Two strictly correlated electrons in an exponential cloud with a dome-shaped core

In continuous three-dimensional space, two electrons have a density ρ that is the sum of a part ∝ (1 − r²/4) for r < 2, holding 1, and a part ∝ exp(−2r/3), holding 1. Pairs at distance d repel with w = exp(−d/5)/d. V is the least mean repulsion of any plan, a joint distribution of the two positions with density ρ.

Bounds on the repulsion are rounded outwards (lower ones down, upper ones up). Gaps come from the printed numbers.

The distance is at most r₁ + r₂, with equality on opposite sides of the centre. Its mean is therefore at most ∫rρ = 1·1.25 + 1·4.5 = 5.75, and as w is falling and convex, V ≥ w(∫rρ) ≥ 0.0550. Convexity also makes it best to match small radii with large ones, since swapping partners brings two distances closer together whenever one pair has both larger radii. With N(r) the mean number within r, the optimal plan has N(r₁) = t and N(r₂) = 2 − t, for t uniform in (0, 1). The two radii meet at r = 1.73.

To bound its energy, cut t into K equal slices. Since w is convex, a pair's mean repulsion in a slice is at least w at its mean distance (Jensen), and at most the chord of w there, drawn across all distances that the positions' ranges allow (w at the least, if they are unbounded). For K = 5, with the chords from unrounded radii:
t | inner radius | outer radius | mean distance | repulsion ≥ | ≤
0 to 0.2 | 0 to 0.864 | 6.42 to ∞ | 0.638 + 8.57 | 0.0172 | 0.0432
0.2 to 0.4 | 0.864 to 1.12 | 4.66 to 6.42 | 1.002 + 5.461 | 0.0424 | 0.0458
0.4 to 0.6 | 1.12 to 1.33 | 3.43 to 4.66 | 1.23 + 4.02 | 0.0666 | 0.0700
0.6 to 0.8 | 1.33 to 1.52 | 2.30 to 3.43 | 1.425 + 2.869 | 0.0986 | 0.1040
0.8 to 1 | 1.52 to 1.73 | 1.73 to 2.30 | 1.620 + 1.914 | 0.1395 | 0.1426

Averaging over the slices, with the last upper bound standing for V in gap/V:
K | V ≥ | V ≤ | gap/V | time
1 | 0.0550 | 0.4098 | 480% | <0.01 s
2 | 0.0685 | 0.1217 | 72% | <0.01 s
5 | 0.07286 | 0.08112 | 11% | <0.01 s
20 | 0.07376 | 0.07442 | 0.89% | 0.03 s
100 | 0.073845 | 0.073887 | 0.057% | 0.1 s
500 | 0.07385076 | 0.07385376 | 0.0041% | 0.6 s

The dual certificate is the Kantorovich potential u, with u′(r) = w′(r + f), where f is the partner's radius, and u(∞) = 0. Then u(r₁) + u(r₂) − w(d) is greatest on the plan, where it equals 0.2147, so V = ∫ρu − 0.2147. Uncertified values:
r | N(r) | f | w(r + f) | u(r) | u(f)
0.31 | 0.010 | 12.5 | 0.0060 | 0.2145 | 0.0062
0.53 | 0.050 | 9.43 | 0.0137 | 0.2138 | 0.0145
0.78 | 0.151 | 7.07 | 0.0265 | 0.2123 | 0.0288
1 | 0.296 | 5.46 | 0.0425 | 0.2097 | 0.0475
1.2 | 0.471 | 4.19 | 0.0631 | 0.2059 | 0.0719
1.3 | 0.570 | 3.60 | 0.0766 | 0.2031 | 0.0882
1.5 | 0.779 | 2.425 | 0.1162 | 0.1950 | 0.1359
1.6 | 0.881 | 1.901 | 0.1418 | 0.1888 | 0.1676
1.8 | 1.057 | 1.6634 | 0.1444 | 0.1747 | 0.1844
2.9 | 1.305 | 1.42 | 0.0976 | 0.1135 | 0.1988
4.7 | 1.606 | 1.117 | 0.0537 | 0.0607 | 0.2077
7.1 | 1.851 | 0.777 | 0.0263 | 0.0286 | 0.2123